Sturmian bounds for Li₂He₄H¹⁴⁺ as a piece of the face-centred cubic lattice

Nuclei 1–7, of charges 3, 2, 2, 1, 2, 2, 3, are fixed at (0,0,1), (0,1,0), (0,1,2), (1,1,1), (2,1,0), (2,1,2) and (2,2,1), in units of 0.6/√2. An electron in ℝ³, at distances r₁, …, r₇ from them, has H = −½Δ − 3/r₁ − 2/r₂ − 2/r₃ − 1/r₄ − 2/r₅ − 2/r₆ − 3/r₇ in atomic units. We enclose its ground energy E.

Bounds are rounded outwards (lower ones down, upper ones up), and the ratios Mv/v up for E's lower bound and down for its upper one. Gaps and percentages of −E come from the printed bounds.

The point group C₂h makes the sites within {1,7} and {2,3,5,6} equivalent. The table gives the distances Rᵢⱼ, the potential of the other charges Zⱼ, and ⟨H⟩ (rounded up) in each nucleus's own 1s orbital. Distances, overlaps and matrices are shown rounded, but used unrounded.
site | to 1 | to 2 | to 3 | to 4 | to 5 | to 6 | to 7 | Σ Zⱼ/Rᵢⱼ | 1s energy
1 | 0 | 0.6 | 0.6 | 0.6 | 1.04 | 1.04 | 1.2 | 14.7 | −18.5
2 | 0.6 | 0 | 0.849 | 0.6 | 0.849 | 1.2 | 1.04 | 15.9 | −15.9
4 | 0.6 | 0.6 | 0.6 | 0 | 0.6 | 0.6 | 0.6 | 23.3 | −12.5
Site 1 gives E ≤ −18.5, and merging all 15 units of charge gives E ≥ −112.5.

In the inner product of −½Δ + k²/2, k/rᵢ = Σₙ Pᵢₙ/n, where Pᵢₙ projects on the n² Sturmians of shell n about site i (hydrogen orbitals, all with exponent k). So H ≥ −k²/2 exactly when K = Σ ZᵢPᵢₙ/n is at most k (Birman–Schwinger). Past shell N, replacing 1/n by 1/(N+1) raises K and gives a lower bound on E, while replacing it by 0 gives an upper bound. As Σₙ Pᵢₙ = 1, either leaves a finite matrix.

For N = 1, K ≤ 7.5 + ½Σ ZᵢPᵢ₁, and that sum's nonzero eigenvalues are those of Mᵢⱼ = S(Rᵢⱼ)Zⱼ, with the overlap S(R) = (1+kR)e^(−kR). For a positive v, the top one lies between the least and greatest (Mv)ᵢ/vᵢ (Collatz–Wielandt). At k = 9.1, S(0.6) = 0.027, S(0.849) = 0.0039, S(1.04) = 0.00082 and the rest are under 0.0005. Here are M, with its columns summed over equivalent sites, and a v:
M | 1,7 | 2,3,5,6 | 4 | v | Mv/v
1 | 3.001 | 0.113 | 0.027 | 1 | 3.142
2 | 0.085 | 2.016 | 0.027 | 1 | 2.129
4 | 0.165 | 0.220 | 1 | 1 | 1.385
So K ≤ 7.5 + 3.142/2 ≤ 9.1, and E ≥ −41.405.
For the upper bound, K ≥ Σ ZᵢPᵢ₁. At k = 4.25, S(0.6) = 0.277, S(0.849) = 0.125, S(1.04) = 0.065 and S(1.2) = 0.037. Here are M, with its columns summed over equivalent sites, and a v:
M | 1,7 | 2,3,5,6 | 4 | v | Mv/v
1 | 3.112 | 1.370 | 0.277 | 4 | 4.416
2 | 1.028 | 2.575 | 0.277 | 3 | 4.314
4 | 1.663 | 2.218 | 1 | 4 | 4.326
So K reaches 4.314 ≥ 4.25, and E ≤ −9.03125.

More shells, with k tuned, give these bounds in interval arithmetic. Only functions invariant under C₂h are needed, as the ground state is positive.
N | functions | tail 15/(N+1) | lower | upper | gap/(−E) | time
1 | 3 | 15/2 | −40.6 | −9.2 | 145% | 40 ms
2 | 11 | 5 | −25.9 | −14.5 | 53% | 20 ms
3 | 30 | 15/4 | −22.6 | −18.7 | 18% | 30 ms
4 | 60 | 3 | −21.9 | −20.8 | 5.1% | 40 ms
6 | 175 | 15/7 | −21.69 | −21.48 | 0.97% | 80 ms
8 | 384 | 5/3 | −21.642 | −21.557 | 0.39% | 0.2 s
12 | 1196 | 15/13 | −21.621 | −21.591 | 0.14% | 2.7 s
14 | 1855 | 1 | −21.617 | −21.597 | 0.093% | 7.5 s
From N = 8 to 14 the gap falls like N^−2.6. The upper bound passes site 1's −18.5 by N = 3. An uncertified Ritz calculation in 355 Gaussians gives −21.609.

A cut only misprices the weight beyond it. Here, uncertified, are the N = 14 trial state's weights ⟨Pᵢₙ⟩ in percent, the Gaussians' ⟨1/rᵢ⟩ = −∂E/∂Zᵢ, and the same derivative of the N = 2 lower bound.
site | n=1 | 2 | 3 | 4 | 5 | n>5 | ⟨1/rᵢ⟩ | at N=2
1 | 18.1 | 24.9 | 26.0 | 17.4 | 8.3 | 5.3 | 1.85 | 3.85
2 | 8.8 | 25.0 | 34.6 | 20.6 | 6.8 | 4.2 | 1.60 | 2.29
4 | 33.6 | 42.7 | 19.3 | 1.8 | 1.3 | 1.3 | 2.49 | 2.49
So ⟨−½Δ⟩ ≈ −21.61 + 6×1.85 + 8×1.60 + 2.49 ≈ 4.8. Cutting only some sites from 8 shells to 2 drops the lower bound from −21.65 to −23.27 for {2,3,5,6} (7.5% of −E), −22.69 for {1,7} (4.8%) and −21.68 for {4} (0.14%).

Multiplying every length by t, at N = 8, with the nuclear repulsion U ≥ 119.4/t:
t | E | gap/(−E) | E + U at least
0.25 | [−55.692, −55.659] | 0.059% | 421
0.5 | [−36.094, −36.048] | 0.13% | 202
0.75 | [−26.954, −26.892] | 0.23% | 132
1 | [−21.642, −21.557] | 0.39% | 97.7
1.25 | [−18.18, −18.05] | 0.72% | 77.3
1.5 | [−15.75, −15.56] | 1.2% | 63.8
2 | [−12.69, −12.28] | 3.3% | 47.0
E rises with t (Lieb–Simon), so each row's lower bound holds out to the next, starting from −112.5 at t = 0. That keeps E + U above Li²⁺'s −4.5 for all t ≤ 2.